Smearing bounds for an electron gas in four bands

Point charges Z fill space on a rigid background of charge density −3/(4πr_s³), with Coulomb forces, in Hartree units. We bound the ground-state energy per particle, ε, at r_s = 0.4, 3, 8 and 40.

Species | Fixed share | Z | Principal masses | Statistics
A | 0.1 | 1 | 1, 1, 20 | Fermi, eight flavours
B | 0.2 | 1 | 2 | Fermi, six flavours
C | 0.2 | 1 | 3, 3, 60 | Fermi, two flavours
D | 0.5 | 1 | 4, 4, 20 | Fermi, eight flavours

Bounds are rounded outwards (lower ones down, upper ones up), and each species' trial energy is rounded up. Gaps come from the printed numbers.

Following Lieb and Narnhofer, smear each charge over a radius R, with a share Q(y) of it within yR. By Newton's theorem that lowers the repulsion, and with the self-energies Z²α/R added the electrostatic energy is positive. Here α = (1 + ∫₀¹Q²/y² dy)/2. The background costs ZβR²/(2r_s³) more, with β = ∫₀¹y² dQ. The best R = r_s∛(Zα/β) bounds the potential energy by −cZ^(5/3)/r_s, where c = (3/2)∛(α²β).

(a) The density ∝ y³(1 + 5y³)(1 − y⁴) has Q = (195/278)y⁶ + (325/139)y⁹ − (117/278)y¹⁰ − (225/139)y¹³, so Q²/y² = (38025/77284)y¹⁰ + (63375/19321)y¹³ − (22815/38642)y¹⁴ + (105625/19321)y¹⁶ − (81900/19321)y¹⁷ + (13689/77284)y¹⁸ − (146250/19321)y²⁰ + (26325/19321)y²¹ + (50625/19321)y²⁴. Then 2α = 1 + 38025/850124 + 63375/270494 − 1521/38642 + 105625/328457 − 4550/19321 + 13689/1468396 − 48750/135247 + 26325/425062 + 2025/19321 = 78351286/68647513, and β = 585/1112 + 2925/1529 − 195/556 − 195/139 = 8385/12232. So ∛(α/β) = 0.9407 and c ≤ 0.9100.

(b) The density ∝ (1 + 3y³)(1 − y³) has Q = y³ + y⁶ − y⁹, so Q²/y² = y⁴ + 2y⁷ − y¹⁰ − 2y¹³ + y¹⁶. Then 2α = 1 + 1/5 + 1/4 − 1/11 − 1/7 + 1/17 = 33381/26180, and β = 3/5 + 3/4 − 9/11 = 117/220. So ∛(α/β) = 1.062 and c ≤ 0.9003.

(c) The density ∝ (1 + 4y²) has Q = (5/17)y³ + (12/17)y⁵, so Q²/y² = (25/289)y⁴ + (120/289)y⁶ + (144/289)y⁸. Then 2α = 1 + 5/289 + 120/2023 + 16/289 = 2290/2023, and β = 3/17 + 60/119 = 81/119. So ∛(α/β) = 0.9404 and c ≤ 0.9029.

The uniform ball has α = β = 3/5 and c = 9/10, the best of these. Ideal Fermi seas, with the masses' geometric mean, bound the kinetic energy by (0.1 × 0.034804 + 0.2 × 0.090835 + 0.2 × 0.046405 + 0.5 × 0.040386)/r_s² = 0.051121/r_s². From above, fermions take the best of a Fermi sea, a polarized one and a polarized determinant of Gaussians on a bcc lattice. The species are either mixed but independent, or apart in neutral domains, and the table has each one's energy per particle.

r_s | 0.4 | 3 | 8 | 40
ε ≥, (a) | −1.956 | −0.2977 | −0.1130 | −0.02272
ε ≥, (b) | −1.932 | −0.2945 | −0.1118 | −0.02248
ε ≥, (c) | −1.938 | −0.2953 | −0.1121 | −0.02255
ε ≥, uniform balls | −1.931 | −0.2944 | −0.1118 | −0.02247
A mixed | −0.063 (sea) | −0.0637 (crystal) | −0.0346 (crystal) | −0.00884 (crystal)
B mixed | 0.104 (sea) | −0.0841 (crystal) | −0.0445 (crystal) | −0.01122 (crystal)
C mixed | −0.271 (sea) | −0.1132 (crystal) | −0.0513 (crystal) | −0.01182 (crystal)
D mixed | −0.289 (sea) | −0.1498 (crystal) | −0.0687 (crystal) | −0.01597 (crystal)
ε ≤, mixed | −0.184 | −0.1207 | −0.0569 | −0.01347
A apart | 0.406 (sea) | −0.0893 (polarized) | −0.0575 (crystal) | −0.01749 (crystal)
B apart | 0.866 (sea) | −0.0949 (polarized) | −0.0653 (crystal) | −0.01819 (crystal)
C apart | −0.111 (sea) | −0.1612 (crystal) | −0.0803 (crystal) | −0.01956 (crystal)
D apart | −0.282 (sea) | −0.1757 (crystal) | −0.0836 (crystal) | −0.01985 (crystal)
ε ≤, apart | 0.051 | −0.1480 | −0.0766 | −0.01922
best gap/(0.9/r_s) | 78% | 49% | 31% | 14%